7 repelling beads joined by 9 springs

Classical beads a to g move in three dimensions. Each of the springs ab, ac, ad, bc, be, cd, de, dg, ef has the energy r²/2, and each of the 21 pairs of beads adds 1/r, r being their distance. Springs can cross. Enclose the lowest energy E₀.

Bounds are rounded outwards (lower ones down, upper ones up), the best c down, and energies in other dimensions up. Gaps come from the printed bounds.

For any w > 0, 1/r ≥ m(w) − wr²/2 with m = (3/2)w^(1/3), and equality at w = 1/r³. Giving each pair a weight w leaves Σ m(w) plus a quadratic form in the positions, with the matrix Ω = L − L(w), where L is the springs' graph Laplacian and L(w) that of the weights. So Ω ⪰ 0 proves E₀ ≥ Σ m(w).

Equal weights. The degrees are 3, 3, 3, 4, 3, 1, 1, and det(λ − L) = λ(λ − 1)(λ − 3)(λ − 4)(λ³ − 10λ² + 27λ − 14). Its lowest nonzero root, 0.6766, must cover the eigenvalue 7w of L(w), so w = 0.09665 (rounded down) and E₀ ≥ 14.45.

Paths. There are 9, 8, 4 pairs at graph distances D = 1, 2, 3. Try w = c/D³. By Cauchy–Schwarz a pair's r² is at most D times the sum of r² along a shortest path, so it loads each spring there by c/D², shared equally among such paths. The loads, divided by c, are
de: 1 + (10/3)/4 + (7/3)/9 = 2.0926
dg: 1 + 3/4 + 2/9 = 1.9722
ef: 1 + 2/4 + 3/9 = 1.8333
be: 1 + (7/3)/4 + (4/3)/9 = 1.7315
ad cd: 1 + (11/6)/4 + (5/6)/9 = 1.5509
ab bc: 1 + (5/6)/4 + (5/6)/9 = 1.3009
ac: 1
Loads up to 1 keep Ω ⪰ 0, so c ≈ 0.4779. The unrounded c gives m ≈ 1.1727, 0.5864, 0.3909 and E₀ ≥ 16.80. Testing Ω directly allows c = 0.5838, for 17.96.

Free weights. E is convex in the Gram matrix of the beads, so its minimum in 6 dimensions is easy to find, and its unrounded distances give the best w, here rounded down.
pairs | D | r | w | m
ab bc | 1 | 1.093 | 0.765 | 1.37187
ac | 1 | 0.948 | 1.17 | 1.58059
ad cd | 1 | 1.178 | 0.611 | 1.27283
be | 1 | 1.238 | 0.527 | 1.21161
de | 1 | 1.414 | 0.353 | 1.06011
dg | 1 | 1.296 | 0.459 | 1.15708
ef | 1 | 1.244 | 0.518 | 1.20467
ae ce | 2 | 1.860 | 0.155 | 0.80575
ag cg | 2 | 2.263 | 0.0862 | 0.66261
bd | 2 | 1.496 | 0.298 | 1.00191
bf | 2 | 2.324 | 0.0796 | 0.64525
df | 2 | 2.585 | 0.0579 | 0.58030
eg | 2 | 2.470 | 0.0663 | 0.60710
af cf | 3 | 3.069 | 0.0345 | 0.48831
bg | 3 | 2.792 | 0.0459 | 0.53707
fg | 3 | 3.402 | 0.0254 | 0.44093
Ω has the diagonal 0.178, 0.52, 0.178, 1.61, 1.226, 0.25, 0.231, and exact elimination finds only the positive pivots 0.178, 0.210, 0.02, 0.487, 0.01, 0.0005. So E₀ ≥ 19.2293. Weights of 14 digits (<0.01 s) give 19.237734, and with the best of 150 descents in 3D,
19.237734 ≤ E₀ ≤ 19.237735.

Relative to the upper bound, the gap is 25% with equal weights, 13% with paths, 6.6% with the best c and under 0.0001% with free weights. The relaxed optimum spans 3 dimensions (numerically), with Σx² = 7.83, 4.38, 0.450 along its principal axes. The best energies found in 1D (22.0355) and in 2D (19.5681) obey the same bound.